A sum of squares for a Heisenberg magnet on a graph of five sites and seven bonds

Site i has spin sᵢ and spin vector Sᵢ (ħ = 1). Enclose the lowest eigenvalue E₀ of
  (a) H = S₁·S₂ + S₁·S₃ + 4S₁·S₄ + S₂·S₃ + 4S₂·S₄ + 4S₃·S₄ + 4S₄·S₅, with all spins 1/2
  (b) H = 2S₁·S₂ + 2S₁·S₃ + 2S₁·S₄ + 2S₂·S₃ + 2S₂·S₄ + 2S₃·S₄ + 3S₄·S₅, with all spins 1/2
  (c) H = S₁·S₂ + S₁·S₃ + 2S₁·S₄ + S₂·S₃ + 2S₂·S₄ + 2S₃·S₄ + 2S₄·S₅, with all spins 1/2

Bounds are rounded outwards (lower ones down, upper ones up). Percentages come from the rounded numbers as printed.

(a) The aim is to write the energy as a constant plus squares A†A, whose means cannot be negative. Write [i j] for 4Sᵢ·Sⱼ. For spins ½, [i j]² = 3 − 2[i j] and [i j][j k] + [j k][i j] = 2[i k]. H is unchanged by the site permutations (1 2 3) and (1 2). Average the ground state over the group that these generate, and write ≃ between operators that then have equal means. Let K = 4H ≃ 3[1 2] + 12[1 4] + 4[4 5], and take
  A₁ = 6 + [1 4] + [2 4] + [3 4] + [4 5]
    A₁² = 48 + 10[1 4] + 10[2 4] + 10[3 4] + 10[4 5] + 2[1 2] + 2[1 3] + 2[1 5] + 2[2 3] + 2[2 5] + 2[3 5] ≃ 48 + 30[1 4] + 10[4 5] + 6[1 2] + 6[1 5]
  A₂ = 3 − [1 5] − [2 5] − [3 5]
    A₂² = 18 − 8[1 5] − 8[2 5] − 8[3 5] + 2[1 2] + 2[1 3] + 2[2 3] ≃ 18 − 24[1 5] + 6[1 2]
Let W = 4A₁² + A₂², and compare it with the energy term by term:
operator | coefficient in W | in 10K
[1 2] | 4·6 + 6 = 30 | 30
[1 4] | 4·30 = 120 | 120
[4 5] | 4·10 = 40 | 40
[1 5] | 4·6 − 24 = 0 | 0
1 | 4·48 + 18 = 210 | 0
So 10K ≃ W − 210. As ⟨W⟩ ≥ 0, 4E₀ ≥ −21.

For an upper bound, take the state with
  S₁ + S₂ + S₃ + S₅ (spin 2) and S₄ coupled to spin 3/2 up, with scalar product −3/2 and ⟨S₁ᶻ⟩ = ⟨S₂ᶻ⟩ = ⟨S₃ᶻ⟩ = ⟨S₅ᶻ⟩ = 9/20, ⟨S₄ᶻ⟩ = −3/10
In a group of sites at its largest spin p, Sᵢ acts as sᵢ/p times the group's spin, and an inner bond gives sᵢsⱼ. The moments follow from a rule: if spins p and q are coupled to total spin S with Sᶻ = S, the first has the mean z component [S(S+1) + p(p+1) − q(q+1)]/(2S + 2). This gives ⟨H⟩ = 1/4 + 1/4 + 4·(−3/8) + 1/4 + 4·(−3/8) + 4·(−3/8) + 4·(−3/8) = −21/4 = −5.25. The bounds meet, so E₀ = −21/4 = −5.25.

(b) Average as before. Let K = 4H ≃ 6[1 2] + 6[1 4] + 3[4 5], and take
  A₁ = 1 − [1 5] − [2 5] − [3 5]
    A₁² = 10 − 4[1 5] − 4[2 5] − 4[3 5] + 2[1 2] + 2[1 3] + 2[2 3] ≃ 10 − 12[1 5] + 6[1 2]
  A₂ = 3 + [1 2] + [1 3] + [2 3]
    A₂² = 18 + 6[1 2] + 6[1 3] + 6[2 3] ≃ 18 + 18[1 2]
  A₃ = 10 + 2[1 4] + 2[2 4] + 2[3 4] + 3[4 5]
    A₃² = 163 + 32[1 4] + 32[2 4] + 32[3 4] + 42[4 5] + 8[1 2] + 8[1 3] + 12[1 5] + 8[2 3] + 12[2 5] + 12[3 5] ≃ 163 + 96[1 4] + 42[4 5] + 24[1 2] + 36[1 5]
Let W = 3A₁² + 3A₂² + A₃²:
operator | in W | in 16K
[1 2] | 3·6 + 3·18 + 24 = 96 | 96
[1 4] | 96 | 96
[4 5] | 42 | 48
[1 5] | 3·(−12) + 36 = 0 | 0
1 | 3·10 + 3·18 + 163 = 247 | 0
So 16K ≃ W − 247 + 6[4 5]. As ⟨W⟩ ≥ 0 and each bracket is −3 or 1, 4E₀ ≥ (−247 − 18)/16 = −265/16 = −16.5625.

For an upper bound, take 2a − b, where a = (1,2)(4,5), b = (1,2)(3,4) are products of singlets (↑↓ − ↓↑)/√2, with the free spin up. Between two of them, Sᵢ·Sⱼ is −3/4 or 3/4 times the overlap if their bonds link i to j in an odd or even number of steps, and otherwise 0. So
  ⟨a|H|a⟩ = (3/4)(−2 − 3) = −15/4
  ⟨a|b⟩ = −1/2, ⟨a|H|b⟩ = (−3/8)(−2 − 2 − 3) = 21/8
  ⟨b|H|b⟩ = (3/4)(−2 − 2) = −3
and ⟨H⟩ = [4·(−15/4) − 4·(21/8) − 3]/[4 − 4·(−1/2) + 1] = −57/14 ≤ −4.0714.

Hence −4.1407 ≤ E₀ ≤ −4.0714, a gap of 1.7% of the trial energy's depth below the spectrum's mean (at 0). Numerically (uncertified) E₀ ≈ −4.0729, so the lower bound has 98% of the slack.

(c) Average as before. Let K = 4H ≃ 3[1 2] + 6[1 4] + 2[4 5], and take
  A₁ = 1 − [1 5] − [2 5] − [3 5]
    A₁² = 10 − 4[1 5] − 4[2 5] − 4[3 5] + 2[1 2] + 2[1 3] + 2[2 3] ≃ 10 − 12[1 5] + 6[1 2]
  A₂ = 4 + [1 4] + [2 4] + [3 4] + [4 5]
    A₂² = 28 + 6[1 4] + 6[2 4] + 6[3 4] + 6[4 5] + 2[1 2] + 2[1 3] + 2[1 5] + 2[2 3] + 2[2 5] + 2[3 5] ≃ 28 + 18[1 4] + 6[4 5] + 6[1 2] + 6[1 5]
Let W = A₁² + 2A₂²:
operator | in W | in 6K
[1 2] | 6 + 2·6 = 18 | 18
[1 4] | 2·18 = 36 | 36
[4 5] | 2·6 = 12 | 12
[1 5] | −12 + 2·6 = 0 | 0
1 | 10 + 2·28 = 66 | 0
So 6K ≃ W − 66. Thus 4E₀ ≥ −11.

For an upper bound, take the state with
  S₂ + S₅ (spin 1) and S₄ coupled to spin 1/2 up, with scalar product −1 and ⟨S₂ᶻ⟩ = ⟨S₅ᶻ⟩ = 1/3, ⟨S₄ᶻ⟩ = −1/6
  the singlet S₁·S₃ = −3/4
A bond between separate factors of the state gives ⟨Sᵢᶻ⟩⟨Sⱼᶻ⟩. This gives ⟨H⟩ = −3/4 + 2·(−1/2) + 2·(−1/2) = −11/4 = −2.75. The bounds meet, so E₀ = −11/4 = −2.75.